Josephson-coupled rotors on a triangle with a tail

Each site has an angle θᵢ of period 2π, with Lᵢ = −i∂/∂θᵢ and θᵢⱼ = θᵢ − θⱼ. Enclose the lowest eigenvalue E₀ of
  (a) H = 2L₁² + 3L₂² + 3L₃² + 3L₄² − 60 cos θ₁₂ − 30 cos θ₁₃ − 60 cos θ₂₃ − 30 cos θ₃₄
  (b) H = 2L₁² + 2L₂² + L₃² + L₄² − 6 cos θ₁₂ − 40 cos θ₁₃ − 40 cos θ₂₃ − 30 cos θ₃₄
  (c) H = L₁² + L₂² + L₃² + 3L₄² − 20 cos θ₁₂ − 16 cos θ₁₃ − 16 cos θ₂₃ − 30 cos θ₃₄
  (d) H = L₁² + L₂² + L₃² + 2L₄² − 16 cos θ₁₂ − 16 cos θ₁₃ − 16 cos θ₂₃ − 16 cos θ₃₄

Bounds are rounded outwards (lower ones down, upper ones up). Percentages come from the rounded numbers as printed.

(a) For positive ψ, the least value of Hψ/ψ is a lower bound (Barta). Take ln ψ = (3/2) cos θ₁₂ + cos θ₁₃ + (3/2) cos θ₂₃ + cos θ₃₄. With aᵢⱼ for its coefficients and sᵢ = Σⱼ aᵢⱼ, Lᵢ²ψ/ψ = Σⱼ aᵢⱼ cos θᵢⱼ − (Σⱼ aᵢⱼ sin θᵢⱼ)², and by Cauchy–Schwarz the square is at most sᵢΣⱼ aᵢⱼ sin²θᵢⱼ. The sites have s = 5/2, 3, 7/2, 1. For H = Σ CᵢLᵢ² − Σ Jᵢⱼ cos θᵢⱼ, a bond with cosine c then contributes at least −aᵢⱼ(Cᵢsᵢ + Cⱼsⱼ)(1 − c²) − [Jᵢⱼ − aᵢⱼ(Cᵢ + Cⱼ)]c:
  1–2: −21(1 − c²) − (105/2)c ≥ −105/2, at c = 1
  1–3: −(31/2)(1 − c²) − 25c ≥ −793/31, at c = 25/31
  2–3: −(117/4)(1 − c²) − 51c ≥ −2677/52, at c = 34/39
  3–4: −(27/2)(1 − c²) − 24c ≥ −145/6, at c = 8/9
Adding the minima, E₀ ≥ −153.7281.

For an upper bound, take cos¹⁰(θ₁₂/2) cos¹⁰(θ₂₃/2) cos⁶(θ₃₄/2). These bonds form a tree, so their angles are independent. A power n has ⟨cos θ⟩ = n/(n + 1), and adds n²/(8n − 4) to ⟨L²⟩ at each end. A bond outside the tree has the product of these means along its path, as the sines average to 0. So ⟨H⟩ = 5·(25/19) + 6·(25/19) + 6·(9/11) − 60·(10/11) − 30·(10/11)·(10/11) − 60·(10/11) − 30·(6/7) ≤ −140.2158.

Hence −153.7281 ≤ E₀ ≤ −140.2158, a gap of 34% of the trial energy's height above the classical minimum (180 − 140.2158 = 39.7842). Numerically (uncertified) E₀ ≈ −144.4607, so the lower bound has 69% of the slack.

(b) Take ln ψ = (1/2) cos θ₁₂ + (3/2) cos θ₁₃ + 2 cos θ₂₃ + 2 cos θ₃₄. The sites have s = 2, 5/2, 11/2, 2. The bonds give
  1–2: −(9/2)(1 − c²) − 4c ≥ −97/18, at c = 4/9
  1–3: −(57/4)(1 − c²) − (71/2)c ≥ −71/2, at c = 1
  2–3: −21(1 − c²) − 34c ≥ −730/21, at c = 17/21
  3–4: −15(1 − c²) − 26c ≥ −394/15, at c = 13/15
Adding the minima, E₀ ≥ −101.9175.

For an upper bound, take cos¹⁰(θ₁₃/2) cos¹⁰(θ₂₃/2) cos¹⁰(θ₃₄/2). So ⟨H⟩ = 3·(25/19) + 3·(25/19) + 2·(25/19) − 6·(10/11)·(10/11) − 40·(10/11) − 40·(10/11) − 30·(10/11) ≤ −94.4323.

Hence −101.9175 ≤ E₀ ≤ −94.4323, a gap of 35% of the trial energy's height above the classical minimum (116 − 94.4323 = 21.5677). Numerically E₀ ≈ −95.3314, so the lower bound has 88% of the slack.

(c) Take ln ψ = (3/2) cos θ₁₂ + cos θ₁₃ + cos θ₂₃ + (3/2) cos θ₃₄. The sites have s = 5/2, 5/2, 7/2, 3/2. The bonds give
  1–2: −(15/2)(1 − c²) − 17c ≥ −17, at c = 1
  1–3, 2–3: −6(1 − c²) − 14c ≥ −14, at c = 1
  3–4: −12(1 − c²) − 24c ≥ −24, at c = 1
Adding the minima, E₀ ≥ −69.

For an upper bound, take cos¹⁰(θ₁₂/2) cos¹⁰(θ₁₃/2) cos⁶(θ₃₄/2). So ⟨H⟩ = 2·(25/19) + 2·(25/19) + 4·(9/11) − 20·(10/11) − 16·(10/11) − 16·(10/11)·(10/11) − 30·(6/7) ≤ −63.1288.

Hence −69 ≤ E₀ ≤ −63.1288, a gap of 31% of the trial energy's height above the classical minimum (82 − 63.1288 = 18.8712). Numerically E₀ ≈ −64.8273, so the lower bound has 71% of the slack.

(d) Take ln ψ = (3/2) cos θ₁₂ + cos θ₁₃ + cos θ₂₃ + cos θ₃₄. The sites have s = 5/2, 5/2, 3, 1. The bonds give
  1–2: −(15/2)(1 − c²) − 13c ≥ −197/15, at c = 13/15
  1–3, 2–3: −(11/2)(1 − c²) − 14c ≥ −14, at c = 1
  3–4: −5(1 − c²) − 13c ≥ −13, at c = 1
Adding the minima, E₀ ≥ −812/15 ≥ −54.1334.

For an upper bound, take cos¹⁰(θ₁₂/2) cos¹⁰(θ₁₃/2) cos⁶(θ₃₄/2). So ⟨H⟩ = 2·(25/19) + 2·(25/19) + 3·(9/11) − 16·(10/11) − 16·(10/11) − 16·(10/11)·(10/11) − 16·(6/7) ≤ −48.3106.

Hence −54.1334 ≤ E₀ ≤ −48.3106, a gap of 37% of the trial energy's height above the classical minimum (64 − 48.3106 = 15.6894). Numerically E₀ ≈ −50.0290, so the lower bound has 70% of the slack.